Testing a local energy checked on a grid for a quartic potential on the line

(a) A particle on the line has H = −d²/dx² + V with V = x⁴/4 + |x|³/2 + 2x² (ħ²/2m = 1). E₀ is its lowest energy. The ground state has no node, so work among even states. By symmetry all formulas are written for x > 0. Let C be the least value of Hξ/ξ at x = 1/2, 1 and 2, where ξ > 0 has −ξ′/ξ = x²/2 + x. Prove or refute the claim E₀ ≥ C.
(b) As in (a), with V = x⁴/2 + |x|³/2 + 2x² and −ξ′/ξ = 2x²/3 + x.
(c) As in (a), with V = 2x⁴ + |x|³/2 + 2x² and −ξ′/ξ = 4x²/3 + 2x/3.

Bounds are rounded outwards (lower ones down, upper ones up), and in the proof C is rounded towards E₀. Gaps and percentages come from the rounded numbers as printed.

(a) The local energy is x⁴/4 + x³/2 + 2x² + (x + 1) − (x⁴/4 + x³ + x²) = −x³/2 + x² + x + 1, with the values
  x = 1/2: −1/16 + 1/4 + 1/2 + 1 = 27/16
  x = 1: −1/2 + 1 + 1 + 1 = 5/2
  x = 2: −4 + 4 + 2 + 1 = 3
so C = 27/16 = 1.6875. But at x = 4 it is −32 + 16 + 4 + 1 = −11, which is lower, so Barta's inequality with ξ does not give C.

The state ψ = e^(−a²x²/2) has ⟨xⁿ⁺²⟩/⟨xⁿ⟩ = (n + 1)/(2a²) and ⟨x⟩ = 1/(√π·a), and kinetic energy a²/2. So ⟨H⟩ = a²/2 + 3/(16a⁴) + 1/(2√π·a³) + 1/a², which has a minimum near a = 1.32, and a = 4/3 gives E₀ ≤ 8/9 + 243/4096 + 27/(128√π) + 9/16 < 1.6298. That is less than C, so the claim is false.

A valid lower bound. For real W(x), integrating ‖ψ′ + Wψ‖² by parts gives H = A†A + U, with A = d/dx + W and U = V + W′ − W² (W(0) = 0 leaves no boundary term). As A†A ≥ 0, E₀ ≥ inf U, and a number lies under U if the difference can be written with no negative term. With W = bx² + ax, U = (1/4 − b²)x⁴ + (1/2 − 2ab)x³ + (2 − a²)x² + 2bx + a, and inf U is largest near a = 1.59 and b = 0.130. For W = x²/8 + 8x/5,
  W′ = x/4 + 8/5 and W² = x⁴/64 + 2x³/5 + 64x²/25
  U = 15x⁴/64 + x³/10 − 14x²/25 + x/4 + 8/5
  U − 317/200 = 15x⁴/64 + x³/10 − 14x²/25 + x/4 + 3/200 = x(x − 4/5)²(15x/64 + 19/40) + (1/20)(x − 27/50)² + 21/50000 ≥ 0
so E₀ ≥ 317/200 = 1.585.

So 1.5850 ≤ E₀ ≤ 1.6298, a gap of 2.8% of the zero-point energy. Numerically (uncertified) E₀ ≈ 1.62757. On the same scale the lower bound misses it by 2.6%, and the upper by 0.14%. C = 1.6875 lies above the numerical E₀ by 3.7% of that scale.

(b) The local energy is x⁴/2 + x³/2 + 2x² + (4x/3 + 1) − (4x⁴/9 + 4x³/3 + x²) = x⁴/18 − 5x³/6 + x² + 4x/3 + 1, with the values
  x = 1/2: 1/288 − 5/48 + 1/4 + 2/3 + 1 = 523/288
  x = 1: 1/18 − 5/6 + 1 + 4/3 + 1 = 23/9
  x = 2: 8/9 − 20/3 + 4 + 8/3 + 1 = 17/9
so C = 523/288 > 1.8159. But at x = 4 it is 128/9 − 160/3 + 16 + 16/3 + 1 = −151/9, which is lower, so Barta's inequality with ξ does not give C.

The state ψ = e^(−a²x²/2) has ⟨xⁿ⁺²⟩/⟨xⁿ⟩ = (n + 1)/(2a²) and ⟨x⟩ = 1/(√π·a), and kinetic energy a²/2. So ⟨H⟩ = a²/2 + 3/(8a⁴) + 1/(2√π·a³) + 1/a², which has a minimum near a = 1.36, and a = 4/3 gives E₀ ≤ 8/9 + 243/2048 + 27/(128√π) + 9/16 < 1.6891. That is less than C, so the claim is false.

A valid lower bound. With W = bx² + ax, U = (1/2 − b²)x⁴ + (1/2 − 2ab)x³ + (2 − a²)x² + 2bx + a, and inf U is largest near a = 1.64 and b = 0.177. For W = x²/5 + 49x/30,
  W′ = 2x/5 + 49/30 and W² = x⁴/25 + 49x³/75 + 2401x²/900
  U = 23x⁴/50 − 23x³/150 − 601x²/900 + 2x/5 + 49/30
  U − 13/8 = x(x − 5/6)²(23x/50 + 46/75) + (7/200)(x − 10/27)² + 103/29160 ≥ 0
so E₀ ≥ 13/8 = 1.625.

So 1.6250 ≤ E₀ ≤ 1.6891, a gap of 3.8% of the zero-point energy. Numerically (uncertified) E₀ ≈ 1.68368. On the same scale the lower bound misses it by 3.5%, and the upper by 0.32%. C ≈ 1.81597 lies above the numerical E₀ by 7.9% of that scale.

(c) The local energy is 2x⁴ + x³/2 + 2x² + (8x/3 + 2/3) − (16x⁴/9 + 16x³/9 + 4x²/9) = 2x⁴/9 − 23x³/18 + 14x²/9 + 8x/3 + 2/3, with the values
  x = 1/2: 1/72 − 23/144 + 7/18 + 4/3 + 2/3 = 323/144
  x = 1: 2/9 − 23/18 + 14/9 + 8/3 + 2/3 = 23/6
  x = 2: 32/9 − 92/9 + 56/9 + 16/3 + 2/3 = 50/9
so C = 323/144 > 2.243. But as x → 0 it tends to 2/3, which is lower, so Barta's inequality with ξ does not give C.

The state ψ = e^(−a²x²/2) has ⟨xⁿ⁺²⟩/⟨xⁿ⟩ = (n + 1)/(2a²) and ⟨x⟩ = 1/(√π·a), and kinetic energy a²/2. So ⟨H⟩ = a²/2 + 3/(2a⁴) + 1/(2√π·a³) + 1/a², which has a minimum near a = 1.51, and a = 3/2 gives E₀ ≤ 9/8 + 8/27 + 4/(27√π) + 4/9 < 1.950. That is less than C, so the claim is false.

A valid lower bound. With W = bx² + ax, U = (2 − b²)x⁴ + (1/2 − 2ab)x³ + (2 − a²)x² + 2bx + a, and inf U is largest near a = 1.84 and b = 0.388. For W = x²/3 + 11x/6,
  W′ = 2x/3 + 11/6 and W² = x⁴/9 + 11x³/9 + 121x²/36
  U = 17x⁴/9 − 13x³/18 − 49x²/36 + 2x/3 + 11/6
  U − 440/243 = (x − 2/3)²(17x²/9 + 97x/54 + 1/324) + (31/162)(x − 1/3)² ≥ 0
so E₀ ≥ 440/243 > 1.810.

So 1.810 ≤ E₀ ≤ 1.950, a gap of 7.2% of the zero-point energy. Numerically (uncertified) E₀ ≈ 1.9373. On the same scale the lower bound misses it by 6.6%, and the upper by 0.66%. C ≈ 2.2431 lies above the numerical E₀ by 16% of that scale.